Raising a lower bound a few operators at a time: 10 electrons in 7 orbitals of methyl nitrite with its O2–N–O4 angle at 100°

Methyl nitrite (CH₃NO₂, SMILES CON=O, with its heavy atoms numbered from the left), with its O2–N–O4 angle set to 100°. Bond lengths in Å: O2–N 1.33; N–O4 1.20. We keep 10 electrons in 7 delocalized RHF/6-31G orbitals, named by their main parts, and freeze the other 22. Filled in the mean field: 1 = σ(O2–N) + sp(N), 2 = s(O4), 3 = p(O2) + π(N–O4), 4 = σ(O2–N) − sp(N), 5 = p(O2) − π(N–O4). Empty: 6 = π*(N–O4), 7 = σ*(O2–N).

Let a_p and b_p remove an up and a down electron from orbital p, and E_pq = a_p†a_q + b_p†b_q. Then H = Σ h_pq E_pq + ½ Σ (pq|rs) (E_pq E_rs − δ_qr E_ps) is defined by these rounded integrals, with h_pq = h_qp and (pq|rs) = (qp|rs) = (rs|pq). Any others are set to zero. That can drop small repulsion integrals, apart from their mean field, which we add to h. With that and the rounding, this H is only a model of the active space. Energies are in millihartree.
h11 = −5391, h22 = −4651, h33 = −4543, h44 = −4593, h55 = −4240, h66 = −4406, h77 = −4405, h12 = −27, h14 = −123, h17 = 215, h24 = −21, h27 = 9, h35 = 119, h36 = −182, h47 = −60, h56 = 12
(11|11) = 753, (11|22) = 301, (11|33) = 505, (11|44) = 556, (11|55) = 463, (11|66) = 510, (11|77) = 707, (22|22) = 854, (22|33) = 406, (22|44) = 302, (22|55) = 441, (22|66) = 484, (22|77) = 323, (33|33) = 473, (33|44) = 445, (33|55) = 462, (33|66) = 488, (33|77) = 509, (44|44) = 711, (44|55) = 360, (44|66) = 532, (44|77) = 569, (55|55) = 514, (55|66) = 431, (55|77) = 478, (66|66) = 584, (66|77) = 522, (77|77) = 723
(12|12) = 11, (13|13) = 43, (14|14) = 90, (15|15) = 16, (16|16) = 40, (17|17) = 166, (23|23) = 32, (25|25) = 49, (26|26) = 51, (34|34) = 24, (35|35) = 170, (36|36) = 126, (37|37) = 19, (46|46) = 47, (47|47) = 87, (56|56) = 107, (57|57) = 17, (67|67) = 26
(11|12) = 44, (11|14) = 46, (11|17) = −37, (11|24) = 15, (11|35) = 83, (11|36) = 80, (11|47) = 61, (11|56) = −88, (22|12) = −56, (22|17) = −28, (22|24) = −28, (22|35) = −168, (22|36) = −112, (22|47) = −24, (22|56) = 174, (33|14) = 20, (33|17) = −12, (33|35) = 10, (33|36) = 16, (33|47) = 13, (33|56) = −17, (44|12) = 20, (44|14) = −85, (44|17) = −77, (44|24) = 18, (44|27) = −17, (44|35) = −19, (44|36) = 134, (44|47) = −70, (44|56) = −57, (55|14) = 61, (55|17) = 59, (55|27) = 13, (55|35) = 52, (55|36) = −66, (55|47) = 50, (66|14) = −35, (66|17) = −88, (66|27) = −10, (66|35) = −78, (66|36) = 64, (66|47) = −36, (66|56) = 20, (77|12) = 36, (77|14) = 50, (77|17) = −21, (77|24) = 19, (77|35) = 76, (77|36) = 71, (77|47) = 35, (77|56) = −88
(12|35) = 31, (12|36) = 16, (12|47) = 13, (12|56) = −28, (13|15) = 12, (13|16) = 28, (13|45) = 15, (13|46) = −27, (13|57) = 17, (13|67) = −26, (14|17) = 71, (14|27) = 15, (14|35) = 56, (14|36) = −52, (14|47) = 47, (14|56) = −13, (15|37) = 12, (15|57) = 14, (16|25) = −10, (16|26) = −11, (16|34) = −21, (16|37) = −18, (16|46) = −30, (16|67) = −22, (17|27) = 19, (17|35) = 86, (17|36) = −80, (17|47) = 65, (17|56) = −25, (23|25) = −39, (23|26) = −39, (24|35) = 10, (24|56) = −12, (25|26) = 49, (27|35) = 15, (27|36) = −11, (27|47) = 14, (34|46) = 28, (35|47) = 71, (35|56) = −112, (36|47) = −38, (36|56) = −56, (45|46) = −14, (47|56) = −27, (57|67) = −11

E₀ is the lowest energy of this finite-basis H for 10 electrons with total spin 0. ⟨H⟩ is linear in the moments γ_pq = ⟨E_pq⟩ and Γ(pq|rs) = ⟨E_pq E_rs⟩ − δ_qr γ_ps, the spin-free one- and two-electron reduced density matrices (RDMs). As H is real, we can take the state to be real, with γ_pq = γ_qp and Γ(pq|rs) = Γ(rs|pq) = Γ(qp|sr). Minimizing ⟨H⟩ over all values of the moments that meet a chosen set of necessary conditions is a semidefinite program, and gives a lower bound (the variational 2-RDM method, or bootstrap).

Our operators are the excitations E_pq, the triplet excitations M_pq = √6 b_p†a_q, the singlet pairs S_pq = b_q a_p + b_p a_q, the triplet pairs T_pq = √6 a_q a_p, the hole pairs S† and T†, and c_p = √2 a_p and c†. The square roots only clear fractions. Averaging a state over all directions of its spin leaves γ and Γ unchanged, so we always do so, for trial states too. Then γ and Γ determine the averages of our operators' products. Normal ordering gives
⟨E_pq†E_rs⟩ = δ_pr γ_qs + Γ(qp|rs)
⟨M_pq†M_rs⟩ = 3δ_pr γ_qs − Γ(qp|rs) − 2Γ(qs|rp)
⟨S_pq†S_rs⟩ = Γ(pr|qs) + Γ(ps|qr)

The N-representability conditions that we impose are:
- Sum rules, two for the number of electrons and one for the total spin: Σ γ_pp = 10, Σ_r Γ(pq|rr) = 9γ_pq and Σ_r Γ(pr|rq) = −3γ_pq.
- Box bounds: 0 ≤ γ_pp ≤ 2, 0 ≤ Γ(pp|qq) ≤ 4, and any other γ is within ±1 and Γ within ±2.
- ⟨A†A⟩ ≥ 0 for each single operator A above.
- The square O†O has ⟨O†O⟩ ≥ 0 for every real combination O of the operators in a chosen basis, so that their moment matrix ⟨A†B⟩ is positive semidefinite. It has a block for each type of operator, and the constant 1 counts as type E. Complete blocks give the P (S, T), Q (S†, T†) and G (E, M) conditions.

This H is small enough to diagonalize, so we do that first. To make a trial state, we take the main kets of the exact lowest state, and optimize and round their amplitudes. This trial state, which we don't normalize, gives an upper bound. In its kets, pq creates the singlet pair a_p†b_q† + a_q†b_p†, and pp creates a_p†b_p†.
ψ = 200|11 22 33 44 55⟩ − 29|11 22 33 44 66⟩ − 21|11 22 44 55 66⟩ − 16|11 22 35 44 66⟩ − 13|22 33 44 55 77⟩ − 10|11 22 33 55 77⟩ − 8|11 22 33 55 66⟩ + 8|11 22 36 44 55⟩ + 7|14 22 33 55 77⟩ + 5|11 22 33 47 56⟩ + 5|11 22 36 47 55⟩ + 5|17 22 36 44 55⟩ − 4|11 33 44 55 66⟩ − 4|14 22 33 55 66⟩ − 3|13 22 44 55 67⟩ + 3|17 22 33 44 56⟩ − 3|17 22 33 44 66⟩ − 3|22 33 44 55 66⟩ − 2|11 22 33 47 66⟩ − 2|11 22 44 55 77⟩ + 2|12 33 44 55 77⟩ + 2|22 33 44 66 77⟩ + 2|22 44 55 66 77⟩ + |11 22 35 47 66⟩ + |11 24 33 55 77⟩ + |11 27 36 44 55⟩ − |12 33 44 55 66⟩ − |14 22 33 56 77⟩ − |14 22 36 55 77⟩ − |14 22 55 66 77⟩ + |22 33 44 56 77⟩ + |22 35 44 66 77⟩
Its energy is U ≈ −27517.803, and its correlation energy, counted from its first ket, is 81. The orbitals hold 1.98, 2.00, 1.96, 1.98, 1.94, 0.10 and 0.03 electrons, each rounded separately. By the gap we mean U minus the lower bound, and by a gain or loss a rise or fall of the lower bound. We also solve with complete blocks beforehand, and use that bound and E₀ to judge our progress and decide when to stop.

We start from 21 operators, and add 40 by a quick search that, after each solve, takes the candidate with the highest estimated gain per operator. That gives this basis:
Complete blocks: T†
Block M: M14, M17, M27, M35, M36, M42, M47, M53, M55, M56, M63, M66, M71, M77
Block S†: all but S27† and S47†
The bound is then −27889.

At each step we look for single operators or small groups that would rule out the current minimizer, and shortlist them, mainly by cheap estimates that use ψ. We try each candidate by solving again, and keep the one that raises the bound most per operator. Those that we show or work through are picked afterwards: the winner, and a sample that favours large gains and violations. Choices are made before rounding, and ties or very near ties are broken arbitrarily. Gains, losses and computed bounds follow from the rounded gaps, so a very small gain or loss shows as zero. Moments, matrix entries, weights and other diagnostics are each rounded from unrounded values, so they can disagree in the last digits, or show as zero when small. Numbers are computed in floating point unless they are called proved. Proved bounds are rounded outwards, and the windows between them come from the printed numbers, as do percentages. By the minimizer we mean the optimal moments, taken near their analytic centre if they aren't unique.

In tables, O combines the new operators, and perhaps some already in the basis, so that its square has a negative average at the minimizer.

Steps 1 to 3, showing only what we keep:
step | gap | add | O | ⟨O†O⟩ | in ψ | gain
1 | 371 | S47† | S44† − S47† | −7.9 | 0.03 | 214
2 | 157.1 | M67, M76 | M67 − M76 | −10 | 0.4 | 32.2
3 | 124.9 | S27† | S14† + S27† | −1.1 | 0.01 | 6.9

The dual solution is a certificate: it writes ⟨H⟩ as the bound plus nonnegative terms, such as weighted squares. A term's slack is its value in ψ, so the slacks add up to the gap and show where the bound, or ψ, falls short. In a tight certificate, an operator's square can therefore have a large weight only if the operator nearly annihilates ψ. A certificate's split into squares isn't unique, so squares that we quote in different places can come from different splits. If a square averages to −v at the minimizer, forcing it up to zero should raise the bound by about kv²/2, where k is its stiffness. A new operator often gains more than that, since it allows other squares too. One extra solve gives the stiffness of every square: 1/k = gᵀ(∇²Φ)⁻¹g, where g is the gradient of that average with respect to the independent moments, and Φ = −μ Σ log det is the interior-point solver's barrier, summed over the blocks and scalar inequalities, at the central path's point with μ = gap/200.

Step 4. The gap is 118.0. We try 30 candidates, and show 11.
Terms with most slack, taking at most one from each block: the square of T13† − 0.61 T34† + 0.43 T45† + 0.38 T15† + … with weight 80 has 39; the square of S14† + 0.95 S11† + 0.74 S17† + 0.65 S44† + … with weight 71 has 22.
(a) The minimizer has Γ(17|36) = 0.56 (0.12 in ψ; coefficient −160 in ⟨H⟩, counting every term with this moment), Γ(36|47) = 0.52 (0.09 in ψ; coefficient −76 in ⟨H⟩), γ33 = 1.89, γ77 = 0.14, Γ(17|71) = −0.09, Γ(17|74) = 0.05, Γ(36|63) = −0.08 and Γ(47|74) = −0.04. For O = E17 + 0.7 E47 − 0.5 E63,
⟨O†O⟩ = [γ77 + Γ(17|71)] + 0.49[γ77 + Γ(47|74)] + 0.25[γ33 + Γ(36|63)] + 1.4Γ(17|74) − Γ(17|36) − 0.7Γ(36|47) = 0.05 + 0.05 + 0.45 + 0.07 − 0.56 − 0.36 = −0.30, against 0.34 in ψ.
Adding E17, E47 and E63 would give the enlarged matrix the lowest eigenvalue −0.18, whose eigenvector's square has stiffness 800, which suggests a gain of 13. They gain 17.4.
(b) The minimizer has Γ(66|77) = 0.28 (0.01 in ψ) and Γ(46|76) = −0.06 (0.00 in ψ; coefficient 0 in ⟨H⟩). For A = M67 and B = M46,
⟨A†A⟩ = 3γ77 − 2Γ(66|77) − Γ(67|76) = 0.00
⟨A†B⟩ = −3Γ(46|76) = 0.18, ⟨B†B⟩ = 3γ66 − 2Γ(44|66) − Γ(46|64) = 0.26
So O = A − 0.5B has ⟨O†O⟩ = −0.12, against 0.071 in ψ.
Adding M46 would give eigenvalue −0.13 and stiffness 41, so we expect 0.3. It gains 0.4. The new minimizer satisfies this square mainly by moving Γ(46|76) from −0.058 to 0.002.
(c) The minimizer has Γ(66|77) = 0.28 (0.01 in ψ), Γ(16|76) = 0.065 (0.00 in ψ; coefficient −44 in ⟨H⟩), Γ(11|66) = 0.38 (0.20 in ψ), γ66 = 0.24, γ77 = 0.144, Γ(16|61) = −0.19 and Γ(67|76) = −0.13. For O = M67 + 0.7 M16,
⟨O†O⟩ = [3γ77 − 2Γ(66|77) − Γ(67|76)] + 0.49[3γ66 − 2Γ(11|66) − Γ(16|61)] − 4.2Γ(16|76) = 0.00 + 0.07 − 0.27 = −0.20, against 0.074 in ψ.
Adding M16 would give eigenvalue −0.15 and stiffness 80, so we expect 0.9. It gains 1.2. The new minimizer satisfies this square mainly by moving Γ(16|76) from 0.065 to 0.007.
Gains from other candidates: E17 and E63 → 11.1; M26 → 0.0; M37 → 0.4; M44 → 0.2; M57 → 0.6; M73 → 0.7; M74 → 0.1; M75 → 1.4.
We keep E17, E47 and E63.

Step 5. The gap is 100.6. We try 30 candidates, and show 11.
(a) The minimizer has Γ(57|67) = 0.20 (0.00 in ψ; coefficient −22 in ⟨H⟩), Γ(66|77) = 0.26 (0.01 in ψ), γ66 = 0.24, γ77 = 0.14, Γ(55|77) = 0.12, Γ(57|75) = −0.04 and Γ(67|76) = −0.11. For O = M57 + 0.9 M76,
⟨O†O⟩ = [3γ77 − 2Γ(55|77) − Γ(57|75)] + 0.81[3γ66 − 2Γ(66|77) − Γ(67|76)] − 5.4Γ(57|67) = 0.22 + 0.25 − 1.08 = −0.61, against 0.24 in ψ.
Adding M57 would give eigenvalue −0.32 and stiffness 19, so we expect 1.0. It gains 0.9.
(b) The minimizer has Γ(36|47) = 0.383 (0.09 in ψ; coefficient −76 in ⟨H⟩), Γ(47|47) = −0.315 (−0.09 in ψ; coefficient 87 in ⟨H⟩), γ33 = 1.92, γ44 = 1.91, γ77 = 0.139, Γ(36|63) = −0.12, Γ(36|74) = 0.01 and Γ(47|74) = −0.044. For O = E47 − 0.2 E63 + 0.2 E74,
⟨O†O⟩ = [γ77 + Γ(47|74)] + 0.04[γ33 + Γ(36|63)] + 0.04[γ44 + Γ(47|74)] − 0.4Γ(36|47) + 0.4Γ(47|47) − 0.08Γ(36|74) = 0.095 + 0.072 + 0.075 − 0.153 − 0.126 − 0.001 = −0.038, against 0.10 in ψ.
Adding E74 would give eigenvalue −0.066 and stiffness 2200, so we expect 4.8. It gains 10.9.
(c) The minimizer has Γ(16|76) = 0.068 (0.00 in ψ; coefficient −44 in ⟨H⟩), Γ(11|66) = 0.41 (0.20 in ψ) and Γ(16|61) = −0.21. For O = M67 + 0.8 M16,
⟨O†O⟩ = [3γ77 − 2Γ(66|77) − Γ(67|76)] + 0.64[3γ66 − 2Γ(11|66) − Γ(16|61)] − 4.8Γ(16|76) = 0.01 + 0.07 − 0.33 = −0.25, against 0.077 in ψ.
Adding M16 would give eigenvalue −0.18 and stiffness 74, so we expect 1.2. It gains 1.1.
Gains from other candidates: E27 → 0.6; E56 → 0.3; E56, E65 and E74 → 27.9; E65 → 10.8; E71 → 8.3; M37 → 0.9; M44 → 0.6; S56 and S77 → 0.6.
We keep E74, which moves an electron from σ(O2–N) − sp(N) to σ*(O2–N).

Step 6. The gap is 89.7. We try 30 candidates, and show 9.
Slack in each block or other part of the certificate, leaving out any that rounds to zero: E 16, M 11, S† 42, T† 21.
The off-diagonal moments that lower the minimizer's energy most, relative to ψ, are Γ(11|56) = 0.40 (0.01 in ψ; coefficient −176 in ⟨H⟩), Γ(22|36) = 0.38 (0.13 in ψ; coefficient −224 in ⟨H⟩), γ36 = 0.19 (0.07 in ψ; coefficient −364 in ⟨H⟩) and Γ(44|56) = 0.38 (0.01 in ψ; coefficient −114 in ⟨H⟩).
The minimizer has Γ(37|67) = 0.098 (0.00 in ψ; coefficient 0 in ⟨H⟩), Γ(33|77) = 0.202 (0.05 in ψ), Γ(66|77) = 0.25 (0.01 in ψ), γ66 = 0.256, γ77 = 0.136, Γ(37|73) = −0.10 and Γ(67|76) = −0.09. For O = M37 + 0.7 M76,
⟨O†O⟩ = [3γ77 − 2Γ(33|77) − Γ(37|73)] + 0.49[3γ66 − 2Γ(66|77) − Γ(67|76)] − 4.2Γ(37|67) = 0.104 + 0.175 − 0.412 = −0.133, against 0.16 in ψ.
Adding M37 would give eigenvalue −0.094 and stiffness 37, so we expect 0.2. It gains 0.3.
Other candidates:
add | lowest eigenvector of the enlarged matrix | eigenvalue −v | eigenvector's square in ψ | k | kv²/2 | gain
E35 | 0.6 E47 + 0.6 E35 + 0.4 E17 − 0.2 E63 + … | −0.063 | 0.072 | 1800 | 3.6 | 5.4
E56, E65, E71 | 0.6 E47 − 0.5 E56 + 0.4 E17 − 0.3 E65 + … | −0.37 | 0.17 | 240 | 16 | 28.2
E65 | 0.8 E47 + 0.5 E17 − 0.3 E65 − 0.2 E63 + … | −0.20 | 0.16 | 340 | 6.8 | 10.8
E71 | 0.8 E17 + 0.5 E47 − 0.2 E63 + 0.1 E71 + … | −0.042 | 0.061 | 7600 | 6.7 | 8.1
E77 | 0.7 E17 + 0.6 E47 + 0.2 E77 − 0.2 E63 + … | −0.0094 | 0.066 | 7200 | 0.3 | 1.3
M16 | 0.7 M67 + 0.7 M16 + 0.3 M76 | −0.26 | 0.045 | 77 | 2.6 | 2.0
M57 | 0.8 M57 + 0.6 M76 + 0.2 M67 | −0.45 | 0.12 | 21 | 2.1 | 1.7
S55, S56, S77 | 0.7 S77 − 0.7 S56 + 0.1 S55 | −0.32 | 0.10 | 55 | 2.8 | 2.1
We keep E65, which moves an electron from p(O2) − π(N–O4) to π*(N–O4).

Step 7. The gap is 78.9. We try 30 candidates, and show 7.
The minimizer has Γ(57|67) = 0.31 (0.00 in ψ; coefficient −22 in ⟨H⟩), γ66 = 0.28, γ77 = 0.15, Γ(55|77) = 0.24, Γ(57|75) = −0.04, Γ(66|77) = 0.24 and Γ(67|76) = −0.04. For O = M57 + 0.8 M76,
⟨O†O⟩ = [3γ77 − 2Γ(55|77) − Γ(57|75)] + 0.64[3γ66 − 2Γ(66|77) − Γ(67|76)] − 4.8Γ(57|67) = 0.01 + 0.26 − 1.49 = −1.22, against 0.20 in ψ.
Adding M57 would give eigenvalue −0.86 and stiffness 35, so we expect 13. It gains 16.0.
Other candidates:
add | eigenvector | −v | in ψ | k | kv²/2 | gain
E56 | 0.7 E47 − 0.5 E56 + 0.3 E17 − 0.2 E65 + … | −0.16 | 0.067 | 440 | 5.6 | 6.2
E56, E66, E71 | 0.6 E47 − 0.4 E56 − 0.4 E66 + 0.4 E17 + … | −0.35 | 0.10 | 270 | 17 | 27.9
E56, E66, E77 | 0.5 E47 − 0.5 E56 − 0.4 E66 + 0.4 E77 + … | −0.43 | 0.10 | 160 | 15 | 20.2
E71 | 0.8 E17 + 0.5 E47 − 0.2 E63 + 0.2 E71 + … | −0.049 | 0.063 | 7400 | 8.9 | 9.3
M16 | 0.7 M16 + 0.6 M67 + 0.3 M76 | −0.30 | 0.047 | 80 | 3.6 | 3.2
S56, S77 | 0.7 S77 − 0.7 S56 | −0.50 | 0.046 | 68 | 8.5 | 5.0
We keep M57, which moves an electron from σ*(O2–N) to p(O2) − π(N–O4) and flips its spin. Since M57 takes an electron from the nearly empty σ*(O2–N), it nearly annihilates ψ, and its square averages to only 0.0078 there. The new certificate has M57 in the square of M67 + 0.84 M57 + 0.13 M76, with weight 31, and its cross terms with M57 supply −104 of the coefficient −176 of Γ(56|77) in ⟨H⟩.

Step 8. The gap is 62.9. We try 31 candidates, and show 10.
Slack by part: E 16, M 9, S† 26, T† 12.
Terms with most slack: the square of E17 + 0.7 E47 − 0.23 E63 + 0.15 E74 + … with weight 217 has 15; the square of S11† + 0.33 S44† + 0.31 S55† + 0.3 S14† + … with weight 125 has 11; the square of T37† + 0.67 T46† − 0.52 T15† + 0.44 T16† + … with weight 30 has 7.
Off the diagonal, the energy is lowered most by Γ(17|36) = 0.31 (0.12 in ψ; coefficient −160 in ⟨H⟩), Γ(11|56) = 0.16 (0.01 in ψ; coefficient −176 in ⟨H⟩), Γ(17|17) = −0.27 (−0.13 in ψ; coefficient 166 in ⟨H⟩) and Γ(22|36) = 0.24 (0.13 in ψ; coefficient −224 in ⟨H⟩).
The minimizer has Γ(47|66) = 0.140 (0.01 in ψ; coefficient −72 in ⟨H⟩), Γ(44|66) = 0.328 (0.20 in ψ), Γ(66|77) = 0.17 (0.01 in ψ), γ66 = 0.197, Γ(46|64) = −0.15, Γ(46|67) = −0.01 and Γ(67|76) = −0.03. For O = M46 + 0.7 M76,
⟨O†O⟩ = [3γ66 − 2Γ(44|66) − Γ(46|64)] + 0.49[3γ66 − 2Γ(66|77) − Γ(67|76)] − 1.4[Γ(46|67) + 2Γ(47|66)] = 0.085 + 0.138 − 0.378 = −0.155, against 0.15 in ψ.
Adding M46 would give eigenvalue −0.17 and stiffness 72, so we expect 1.0. It gains 1.9.
Other candidates:
add | eigenvector | −v | in ψ | k | kv²/2 | gain
E36 | 0.6 E17 − 0.6 E36 + 0.4 E47 − 0.2 E63 + … | −0.087 | 0.054 | 560 | 2.1 | 4.0
E36, E66, E71 | 0.6 E17 − 0.5 E36 + 0.4 E47 − 0.3 E66 + … | −0.23 | 0.071 | 380 | 10 | 26.6
E36, E71 | 0.6 E36 − 0.6 E17 − 0.3 E47 + 0.2 E63 + … | −0.18 | 0.058 | 480 | 7.8 | 17.9
E71 | 0.9 E17 + 0.4 E47 − 0.2 E63 + 0.2 E71 + … | −0.048 | 0.048 | 6800 | 7.8 | 11.3
E77 | 0.8 E47 + 0.4 E17 + 0.3 E77 − 0.1 E63 + … | −0.016 | 0.043 | 4500 | 0.6 | 2.0
M16 | 0.7 M16 + 0.7 M67 + 0.2 M76 + 0.2 M57 | −0.27 | 0.042 | 81 | 3.0 | 3.5
M33 | 0.6 M35 − 0.6 M33 + 0.4 M53 − 0.3 M55 + … | −0.019 | 0.011 | 580 | 0.1 | 0.3
M51 | 0.9 M57 + 0.4 M76 − 0.2 M51 + 0.2 M67 | −0.023 | 0.061 | 500 | 0.1 | 0.5
S17, S66 | 0.8 S17 − 0.6 S66 | −0.088 | 0.083 | 150 | 0.6 | 0.5
We keep E71, which moves an electron from σ(O2–N) + sp(N) to σ*(O2–N). To see why E17 and E71 go together, note that E17|22 33 44 55 77⟩ = E71|11 22 33 44 55⟩. These kets have amplitudes −13 and 200 in ψ, so they cancel in E17 + 0.065 E71. Its square averages to 0.013 in ψ, against 0.022 for E17 alone. The new certificate has E71 in the square of E17 + 0.6 E47 − 0.21 E63 + 0.12 E71 + …, with weight 253, and its cross terms with E71 supply 62 of the coefficient 166 of Γ(17|17) in ⟨H⟩.

Step 9. The gap is 51.6. We try 31 candidates, and show 7.
The minimizer has Γ(47|66) = 0.17 (0.01 in ψ; coefficient −72 in ⟨H⟩). For A = E47, B = E66, C = E74 and D = E65,
⟨A†A⟩ = γ77 + Γ(47|74) = 0.085
⟨A†B⟩ = Γ(47|66) = 0.171, ⟨B†B⟩ = γ66 + Γ(66|66) = 0.31
⟨A†C⟩ = Γ(47|47) = −0.21, ⟨B†C⟩ = Γ(47|66) = 0.17, ⟨C†C⟩ = γ44 + Γ(47|74) = 1.90
⟨A†D⟩ = Γ(47|56) = 0.26, ⟨B†D⟩ = γ56 + Γ(56|66) = 0.04, ⟨C†D⟩ = Γ(47|65) = 0.04, ⟨D†D⟩ = γ55 + Γ(56|65) = 1.83
So O = A − 0.5B + 0.2C − 0.1D has ⟨O†O⟩ = −0.082, against 0.10 in ψ.
Adding E66 would give eigenvalue −0.12 and stiffness 450, so we expect 3.2. It gains 7.5.
Other candidates:
add | eigenvector | −v | in ψ | k | kv²/2 | gain
E36 | 0.7 E36 − 0.5 E17 − 0.4 E47 + 0.2 E63 + … | −0.13 | 0.046 | 490 | 4.1 | 6.6
E36, E66 | 0.5 E36 − 0.5 E47 − 0.5 E17 + 0.4 E66 + … | −0.21 | 0.065 | 330 | 7.3 | 15.3
E55 | 0.8 E17 + 0.5 E47 − 0.2 E63 + 0.05 E55 + … | −0.0081 | 0.042 | 8700 | 0.3 | 0.7
M16 | 0.7 M16 + 0.7 M67 + 0.2 M76 + 0.09 M57 | −0.40 | 0.039 | 78 | 6.2 | 5.7
M46 | 0.7 M46 + 0.5 M67 + 0.4 M76 + 0.3 M57 | −0.27 | 0.060 | 25 | 0.9 | 2.2
S17, S55, S66 | 0.7 S66 − 0.7 S17 + 0.1 S55 | −0.21 | 0.070 | 120 | 2.6 | 2.0
We keep E36 and E66.

Step 10. The gap is 36.3. We try 29 candidates, and show 10.
Slack by part: E 7.4, M 6.8, S† 14.3, T† 7.8.
Terms with most slack: the square of E17 + 0.76 E47 − 0.18 E63 − 0.16 E36 + … with weight 243 has 7; the square of S17† − 0.68 S11† − 0.58 S44† − 0.57 S55† + … with weight 62 has 7.
(a) The minimizer has Γ(16|76) = 0.130 (0.00 in ψ; coefficient −44 in ⟨H⟩), Γ(11|77) = 0.10, Γ(15|75) = −0.03, Γ(17|71) = −0.03, Γ(55|55) = 1.88, Γ(56|56) = −0.38 and Γ(66|66) = 0.11. For O = S17 − S66 − 0.2 S55,
⟨O†O⟩ = [Γ(11|77) + Γ(17|71)] + 2Γ(66|66) + 0.08Γ(55|55) − 4Γ(16|76) − 0.8Γ(15|75) + 0.8Γ(56|56) = 0.07 + 0.22 + 0.15 − 0.52 + 0.02 − 0.30 = −0.36, against 0.14 in ψ.
Adding S17, S55 and S66 would give eigenvalue −0.18 and stiffness 140, so we expect 2.3. They gain 1.8.
(b) The minimizer has Γ(47|65) = 0.07 (−0.01 in ψ; coefficient −54 in ⟨H⟩) and Γ(47|56) = 0.23 (0.09 in ψ; coefficient −54 in ⟨H⟩). For A = E47, B = E56, C = E65 and D = E74,
⟨A†A⟩ = γ77 + Γ(47|74) = 0.07
⟨A†B⟩ = Γ(47|65) = 0.067, ⟨B†B⟩ = γ66 + Γ(56|65) = 0.12
⟨A†C⟩ = Γ(47|56) = 0.23, ⟨B†C⟩ = Γ(56|56) = −0.38, ⟨C†C⟩ = γ55 + Γ(56|65) = 1.85
⟨A†D⟩ = Γ(47|47) = −0.18, ⟨B†D⟩ = Γ(47|56) = 0.23, ⟨C†D⟩ = Γ(47|65) = 0.07, ⟨D†D⟩ = γ44 + Γ(47|74) = 1.94
So O = A − B − 0.3C + 0.2D has ⟨O†O⟩ = −0.24, against 0.061 in ψ.
Adding E56 would give eigenvalue −0.14 and stiffness 410, so we expect 4.0. It gains 5.9.
Gains from other candidates: E16 and E67 → 2.1; E22 → 2.0; E44 → 1.5; M11 → 0.6; M16 → 3.1; M46 → 1.1; M64 → 0.9; M65 → 0.6.
We keep E56, which moves an electron from π*(N–O4) to p(O2) − π(N–O4). Since E56 puts an electron into the nearly full p(O2) − π(N–O4), it nearly annihilates ψ, and its square averages to only 0.059 there. The new certificate has E56 in the square of E47 − 0.6 E56 + 0.39 E17 − 0.22 E66 + …, with weight 62, and its cross terms with E56 supply −29 of the coefficient −50 of Γ(17|65) in ⟨H⟩.

Step 11. The gap is 30.4. We try 30 candidates, and show 8.
add | eigenvector | −v | in ψ | k | kv²/2 | gain
E27 | 0.8 E27 + 0.4 E17 + 0.4 E47 − 0.3 E36 + … | −0.031 | 0.015 | 2600 | 1.2 | 1.8
E44 | 0.6 E36 − 0.5 E17 − 0.5 E47 − 0.1 E44 + … | −0.035 | 0.032 | 1600 | 1.0 | 2.4
E53 | 0.6 E47 + 0.5 E17 + 0.4 E53 − 0.3 E56 + … | −0.034 | 0.012 | 2600 | 1.5 | 4.6
M16 | 0.7 M67 + 0.7 M16 + 0.06 M57 + … | −0.32 | 0.043 | 58 | 3.0 | 2.8
M26 | 0.7 M67 − 0.7 M26 − 0.2 M76 − 0.04 M57 | −0.062 | 0.048 | 30 | 0.1 | 0.2
M45 | 0.7 M57 − 0.5 M45 + 0.4 M76 − 0.3 M67 | −0.038 | 0.052 | 250 | 0.2 | 0.5
M46 | 0.7 M67 + 0.7 M46 + 0.1 M57 | −0.26 | 0.045 | 10 | 0.3 | 1.0
M74 | 0.7 M47 + 0.4 M17 − 0.3 M77 − 0.08 M74 + … | −0.029 | 0.026 | 1500 | 0.6 | 1.0
We keep E53, which moves an electron from p(O2) + π(N–O4) to p(O2) − π(N–O4). The new certificate has E53 in the square of E17 + 0.82 E47 − 0.45 E56 + 0.35 E53 + …, with weight 172, and its cross terms with E53 supply 119 of the coefficient 172 of Γ(17|35) in ⟨H⟩.

Step 12. The gap is 25.77. We try 30 candidates, and show 9.
Slack by part: E 4.2, M 5.9, S† 11.6, T† 4.1.
Terms with most slack: the square of S17† − 0.75 S11† − 0.68 S44† + 0.64 S14† + … with weight 66 has 6; the square of E17 + 0.7 E47 − 0.33 E36 + 0.25 E53 + … with weight 251 has 3.3.
add | eigenvector | −v | in ψ | k | kv²/2 | gain
1 | 0.7 E36 − 0.5 E17 − 0.4 E47 − 0.2 + … | −0.025 | 0.019 | 2700 | 0.84 | 2.24
E22 | 0.7 E36 − 0.5 E17 − 0.4 E47 − 0.08 E22 + … | −0.026 | 0.020 | 2500 | 0.85 | 2.26
E55 | 0.7 E36 − 0.5 E17 − 0.4 E47 − 0.09 E55 + … | −0.028 | 0.022 | 2400 | 0.94 | 2.52
M16 | 0.7 M67 + 0.7 M16 + 0.07 M57 + … | −0.31 | 0.044 | 56 | 2.7 | 2.50
M26 | 0.7 M67 − 0.7 M26 − 0.2 M76 − 0.06 M57 | −0.052 | 0.051 | 31 | 0.04 | 0.14
M37 | 0.7 M37 − 0.6 M67 + 0.3 M76 + 0.1 M57 | −0.083 | 0.074 | 84 | 0.29 | 1.40
M46 | 0.7 M67 + 0.7 M46 + 0.1 M57 + … | −0.28 | 0.046 | 10 | 0.39 | 1.03
M61 | 0.8 M57 + 0.6 M67 + 0.3 M76 + 0.05 M61 | −0.013 | 0.054 | 2700 | 0.23 | 0.38
S17, S66 | 0.8 S17 − 0.6 S66 | −0.13 | 0.076 | 140 | 1.2 | 1.09
We keep E55, which counts the electrons in p(O2) − π(N–O4).

Step 13. The gap is 23.25. We try 29 candidates.
As a check, we then solve for each operator not yet in block M, with these gains: M11 → 0.51; M12 → 0.01; M13 → 0.04; M15 → 0.49; M16 → 2.71; M21 → 0.31; M22 → 0.06; M23 → 0.03; M24 → 0.29; M25 → 0.03; M26 → 0.12; M31 → 0.37; M32 → 0.00; M33 → 0.63; M34 → 0.27; M37 → 0.75; M41 → 0.39; M43 → 0.17; M44 → 0.08; M45 → 0.30; M46 → 0.85; M51 → 0.10; M52 → 0.00; M54 → 0.12; M61 → 0.08; M62 → 0.02; M64 → 0.11; M65 → 1.30; M72 → 0.12; M73 → 0.00; M74 → 0.76; M75 → 0.08.
The best of these is also the best of our candidates. We keep M16, which moves an electron from π*(N–O4) to σ(O2–N) + sp(N) and flips its spin.

Step 14. The gap is 20.54. We try 30 candidates, and show 6.
Off the diagonal, the energy is lowered most by Γ(22|36) = 0.17 (0.13 in ψ; coefficient −224 in ⟨H⟩), Γ(17|17) = −0.17 (−0.13 in ψ; coefficient 166 in ⟨H⟩) and γ36 = 0.084 (0.066 in ψ; coefficient −364 in ⟨H⟩).
add | eigenvector | −v | in ψ | k | kv²/2 | gain
E11 | 0.6 E36 − 0.5 E17 − 0.5 E56 + 0.2 E11 + … | −0.0043 | 0.0057 | 18000 | 0.17 | 0.51
E27 | 0.7 E27 − 0.4 E36 + 0.3 E47 + 0.3 E17 + … | −0.029 | 0.0093 | 2800 | 1.2 | 1.92
M46 | 0.8 M67 − 0.6 M46 − 0.2 M76 − 0.1 M57 + … | −0.090 | 0.060 | 9.2 | 0.04 | 0.13
M54 | M67 − 0.2 M76 − 0.2 M54 + 0.1 M57 + … | −0.0047 | 0.076 | 4400 | 0.05 | 0.16
M65 | 0.8 M56 − 0.4 M66 − 0.3 M36 − 0.1 M65 + … | −0.052 | 0.010 | 590 | 0.80 | 1.53
S56, S77 | 0.8 S77 − 0.6 S56 | −0.013 | 0.044 | 720 | 0.06 | 0.08
We keep E27, which moves an electron from σ*(O2–N) to s(O4). The new certificate has E27 in the square of E27 + 0.41 E17 − 0.24 E36 − 0.07 E63 + …, with weight 123, and its cross terms with E27 supply −18 of the coefficient −22 of Γ(27|36) in ⟨H⟩.

Step 15. The gap is 18.62. We try 31 candidates, and show 8.
Slack by part: E 3.6, M 5.4, S† 6.5, T† 3.1.
add | eigenvector | −v | in ψ | k | kv²/2 | gain
1 | 0.6 E17 − 0.5 E36 + 0.4 E56 − 0.4 + … | −0.0052 | 0.0043 | 31000 | 0.42 | 0.86
E33, E35, E77 | 0.6 E47 + 0.4 E35 + 0.4 E77 + 0.3 E17 + … | −0.027 | 0.011 | 2800 | 1.0 | 4.36
E35, E44 | 0.6 E47 + 0.5 E17 + 0.5 E35 + 0.3 E55 + … | −0.025 | 0.0062 | 3400 | 1.1 | 4.26
E35, E44, E77 | 0.6 E47 + 0.5 E35 + 0.4 E17 + 0.3 E77 + … | −0.029 | 0.010 | 2600 | 1.1 | 6.27
M34 | 0.8 M67 + 0.6 M57 − 0.2 M34 + 0.2 M16 + … | −0.0064 | 0.048 | 4400 | 0.09 | 0.23
M46 | 0.8 M67 − 0.6 M46 − 0.2 M76 − 0.1 M57 + … | −0.10 | 0.059 | 8.8 | 0.04 | 0.14
M65 | 0.8 M56 − 0.4 M66 − 0.3 M36 − 0.1 M65 + … | −0.057 | 0.011 | 520 | 0.84 | 1.64
S56, S77 | 0.8 S77 − 0.6 S56 | −0.020 | 0.044 | 830 | 0.17 | 0.18
We keep E35 and E44.

Step 16. The gap is 14.36. We try 29 candidates, and show 10.
Terms with most slack: the square of M67 + 0.76 M57 + 0.15 M16 − 0.09 M76 with weight 31 has 2.7; the square of S11† + 0.74 S44† − 0.62 S14† + 0.54 S55† + … with weight 72 has 2.6.
Off the diagonal, the energy is lowered most by Γ(22|56) = −0.024 (0.005 in ψ; coefficient 348 in ⟨H⟩), Γ(17|17) = −0.16 (−0.13 in ψ; coefficient 166 in ⟨H⟩) and Γ(22|36) = 0.157 (0.131 in ψ; coefficient −224 in ⟨H⟩).
add | eigenvector | −v | in ψ | k | kv²/2 | gain
E22 | 0.5 E56 − 0.4 E47 − 0.4 E36 − 0.3 E22 + … | −0.0035 | 0.0046 | 27000 | 0.17 | 0.43
E57, E64 | E57 + 0.06 E64 | −0.0071 | 0.0040 | 4700 | 0.12 | 0.26
E57, E64, E76 | E57 − 0.2 E76 + 0.06 E64 | −0.012 | 0.0066 | 4100 | 0.30 | 0.51
E77 | 0.6 E36 + 0.5 E77 − 0.4 E56 + 0.3 E47 + … | −0.021 | 0.012 | 3400 | 0.75 | 2.01
M21 | 0.7 M21 − 0.4 M47 + 0.4 M77 + 0.3 M14 + … | −0.0045 | 0.014 | 5700 | 0.06 | 0.18
M37 | 0.7 M67 − 0.6 M37 − 0.2 M76 + 0.1 M57 + … | −0.036 | 0.059 | 130 | 0.08 | 0.76
M44 | 0.6 M44 − 0.5 M17 − 0.3 M14 + 0.3 M47 + … | −0.011 | 0.0055 | 2200 | 0.13 | 0.29
M46 | 0.7 M67 − 0.6 M46 − 0.2 M76 + 0.07 M16 + … | −0.12 | 0.058 | 13 | 0.09 | 0.15
M65 | 0.8 M56 − 0.4 M66 − 0.2 M36 − 0.2 M65 + … | −0.028 | 0.0084 | 650 | 0.25 | 0.86
M74 | 0.8 M47 + 0.5 M17 + 0.2 M66 − 0.08 M74 + … | −0.027 | 0.010 | 1500 | 0.55 | 0.71
We keep E77, which counts the electrons in σ*(O2–N).

Steps 17 and 18, showing only what we keep:
step | gap | add | O | ⟨O†O⟩ | in ψ | gain
17 | 12.35 | E41 | E47 − 0.6 E17 + 0.5 E41 + 0.2 E27 + 0.05 E74 − 0.03 E65 | −0.0025 | 0.0060 | 1.20
18 | 11.15 | M74 | M47 + 0.7 M17 − 0.1 M71 − 0.1 M74 | −0.029 | 0.013 | 0.97

With 23 operators added, the bound is −27527.98 and the gap is 10.18. We stop here to keep the program small.

To judge what completing one block would gain, we can add up kv²/2 over the negative eigenvectors that it would have at the last minimizer:
block | lowest eigenvalue | Σ kv²/2 | gain
E | −0.034 | 0.91 | 4.08
M | −0.084 | 0.73 | 3.03
S | −0.12 | 1.3 | 1.81
T | 0.011 | 0 | 0.00
Completing every block, which gives all of P, Q and G, would leave a gap of 4.38. Adding the T1 and T2 conditions as well, ⟨O†O + OO†⟩ ≥ 0 for every cubic O, would leave 1.354.

To see which of the first 17 choices still matter, we take each out of the final basis in turn:
operators | gain when added | loss if removed now
S47† | 214 | 1.44
M67, M76 | 32.2 | 33.0
S27† | 6.9 | 3.62
E17, E47, E63 | 17.4 | 65.1
E74 | 10.9 | 12.73
E65 | 10.8 | 10.06
M57 | 16.0 | 2.24
E71 | 11.3 | 18.72
E36, E66 | 15.3 | 22.0
E56 | 5.9 | 8.91
E53 | 4.6 | 3.53
E55 | 2.52 | 3.07
M16 | 2.71 | 2.66
E27 | 1.92 | 2.35
E35, E44 | 4.26 | 4.53
E77 | 2.01 | 2.65
E41 | 1.20 | 1.48

The sum-of-squares certificate for the conditions that we chose, rounded to rational numbers and verified in exact arithmetic, proves E₀ ≥ −27527.99. These are some of its main squares:
weight | operator | slack
374 | E17 + 0.41 E47 − 0.26 E36 + 0.23 E27 + … | 1.1
207 | S35† − 0.32 S56† + 0.15 S36† − 0.11 S33† + … | 0.1
149 | S11† + 0.09 S77† + 0.08 S47† + 0.08 S33† + … | 0.5
110 | E47 − 0.48 E56 + 0.43 E41 − 0.4 E36 + … | 0.6
84 | E36 − 0.83 E56 + 0.39 E77 + 0.31 E41 + … | 0.6
43 | T37† − 0.7 T16† + 0.66 T57† − 0.59 T46† + … | 0.2
Note that S11†|22 33 44 55 77⟩ = S77†|11 22 33 44 55⟩. These kets have amplitudes −13 and 200 in ψ, so they cancel in S11† + 0.065 S77†. Its square averages to 0.0012 in ψ, against 0.018 for S11† alone.

With the trial state, we have proved −27527.99 ≤ E₀ ≤ −27517.80, a window of 10.19, or 13% of ψ's correlation energy. Our earlier diagonalization gave E₀ ≈ −27519.01, so the lower bound is off by 8.98 and the upper by 1.21.